Ising chain, with J₁, J₂, J₃, K, L and h

An infinite chain has spins σ = ±1. The energy is the sum over i of w = J₁σᵢ₋₁σᵢ + J₂σᵢ₋₂σᵢ + J₃σᵢ₋₃σᵢ + Kσᵢ₋₂σᵢ₋₁σᵢ + Lσᵢ₋₄σᵢ₋₂σᵢ − hσᵢ. Bound the least energy per site, E₀, over all sequences, for (J₁, J₂, J₃, K, L, h) = (5, −4, 2, 5, 2, 26) and (−4, 3, 3, −1, −1, 4).

A sequence is a walk v → v′ on 16 states, the last four symbols, and w(x) is the cost of appending x. For any function u, u(v′) − u(v) telescopes, so E₀ ≥ min [w + u(v′) − u(v)] over all steps. Any cycle's mean cost is an upper bound, and the best u reaches the minimum mean cycle.

For (5, −4, 2, 5, 2, 26), no step is cheaper than appending + to −−+−, so E₀ ≥ −5 − 4 − 2 − 5 − 2 − 26 = −44.

v | w(+) | w(−)
++++ | −16 | 16
+++− | −36 | 36
++−+ | −22 | 22
++−− | −22 | 22
+−++ | −20 | 20
+−+− | −40 | 40
+−−+ | −26 | 26
+−−− | −26 | 26
−+++ | −20 | 20
−++− | −40 | 40
−+−+ | −18 | 18
−+−− | −18 | 18
−−++ | −24 | 24
−−+− | −44 | 44
−−−+ | −22 | 22
−−−− | −22 | 22

Write the state as abde. A linear program finds the best polynomial u of each degree.
Karp's algorithm finds the cycle (++++−), which gives E₀ ≤ −82/5. Gaps are relative to the full range of the energy per site, from the minimum to the maximum mean cycle, 192/5.
Degree 1, 4 coefficients: u = (5a + 11b + 19d + 49e)/3 gives E₀ ≥ −50/3, a gap of 0.69%.
Degree 2, 10 coefficients: u = (a + 39b + 47d + 163e − ab + 19ad − ae − 2bd)/10 gives E₀ ≥ −82/5. Then no excess Δ = w + u(v′) − u(v) + 82/5 is negative:

v | u | Δ(+) | Δ(−)
++++ | 53/2 | 2/5 | 0
+++− | −59/10 | 0 | 198/5
++−+ | 137/10 | 0 | 58/5
++−− | −187/10 | 94/5 | 152/5
+−++ | 193/10 | 0 | 36/5
+−+− | −131/10 | 36/5 | 272/5
+−−+ | 57/10 | 0 | 96/5
+−−− | −267/10 | 132/5 | 228/5
−+++ | 229/10 | 0 | 38/5
−++− | −99/10 | 0 | 238/5
−+−+ | 177/10 | 0 | 18/5
−+−− | −151/10 | 96/5 | 114/5
−−++ | 153/10 | 0 | 76/5
−−+− | −35/2 | 38/5 | 314/5
−−−+ | 93/10 | 2/5 | 58/5
−−−− | −47/2 | 136/5 | 192/5

Δ vanishes along +++− → ++−+ → +−++ → −+++ → ++++ → +++−, which repeats (++++−), so E₀ = (J₁ + J₂ + J₃ − K − L − 3h)/5 = −82/5. No other cycle ties. A cheapest fault, …(++++−) +++++− (++++−)…, pays 2/5 on ++++ → ++++. Now vary J₂ alone. As E₀ is concave, certificates at the crossings and limits (not shown) prove the whole table.

a ground state | E₀ | range
(+) | J₂ − 12 | J₂ ≤ −9/2
(++++−) | (J₂ − 78)/5 | −9/2 ≤ J₂ ≤ 1/2
(++−) | (−46 − J₂)/3 | 1/2 ≤ J₂ ≤ 23
(++−−) | −J₂ | J₂ ≥ 23

For (−4, 3, 3, −1, −1, 4), no step is cheaper than appending + to −−−+, so E₀ ≥ −4 − 3 − 3 + 1 − 1 − 4 = −14.

v | w(+) | w(−)
++++ | −4 | 4
+++− | 6 | −6
++−+ | −6 | 6
++−− | 0 | 0
+−++ | −10 | 10
+−+− | 0 | 0
+−−+ | −12 | 12
+−−− | −6 | 6
−+++ | −2 | 2
−++− | 8 | −8
−+−+ | −8 | 8
−+−− | −2 | 2
−−++ | −8 | 8
−−+− | 2 | −2
−−−+ | −14 | 14
−−−− | −8 | 8

Karp's algorithm finds the cycle (+++−−−), which gives E₀ ≤ −16/3. Gaps are relative to the full range, 40/3.
Degree 1, 4 coefficients: u = a + b + 2d gives E₀ ≥ −10, a gap of 35%.
Degree 2, 10 coefficients: u = (a + 6b + 6d + 7e + 2ab − 2ad − 2ae + 5de)/3 gives E₀ ≥ −16/3. Then no excess Δ = w + u(v′) − u(v) + 16/3 is negative:

v | u | Δ(+) | Δ(−)
++++ | 23/3 | 4/3 | 8/3
+++− | 1 | 12 | 0
++−+ | 5/3 | 0 | 16/3
++−− | 5/3 | 0 | 0
+−++ | 7/3 | 4/3 | 12
+−+− | −13/3 | 28/3 | 20/3
+−−+ | −11/3 | 8/3 | 52/3
+−−− | −11/3 | 0 | 28/3
−+++ | 25/3 | 8/3 | 0
−++− | −1 | 16 | 0
−+−+ | −1/3 | 0 | 28/3
−+−− | −3 | 8/3 | 20/3
−−++ | 17/3 | 0 | 20/3
−−+− | −11/3 | 32/3 | 4
−−−+ | −3 | 0 | 56/3
−−−− | −17/3 | 0 | 40/3

Δ vanishes along +−−− → −−−+ → −−++ → −+++ → +++− → ++−− → +−−−, which repeats (+++−−−), so E₀ = (J₁ − J₂ − 3J₃)/3 = −16/3. No other cycle ties. A cheapest fault, …(+++−−−) +++−−+++−−− (+++−−−)…, pays 8/3 on +−−+ → −−++. Now vary J₂ alone.

a ground state | E₀ | range
(+) | J₂ − 7 | J₂ ≤ 2
(+++−−−) | (−13 − J₂)/3 | 2 ≤ J₂ ≤ 5
(+++−−) | (−15 − 3J₂)/5 | 5 ≤ J₂ ≤ 15/2
(++−−) | −J₂ | J₂ ≥ 15/2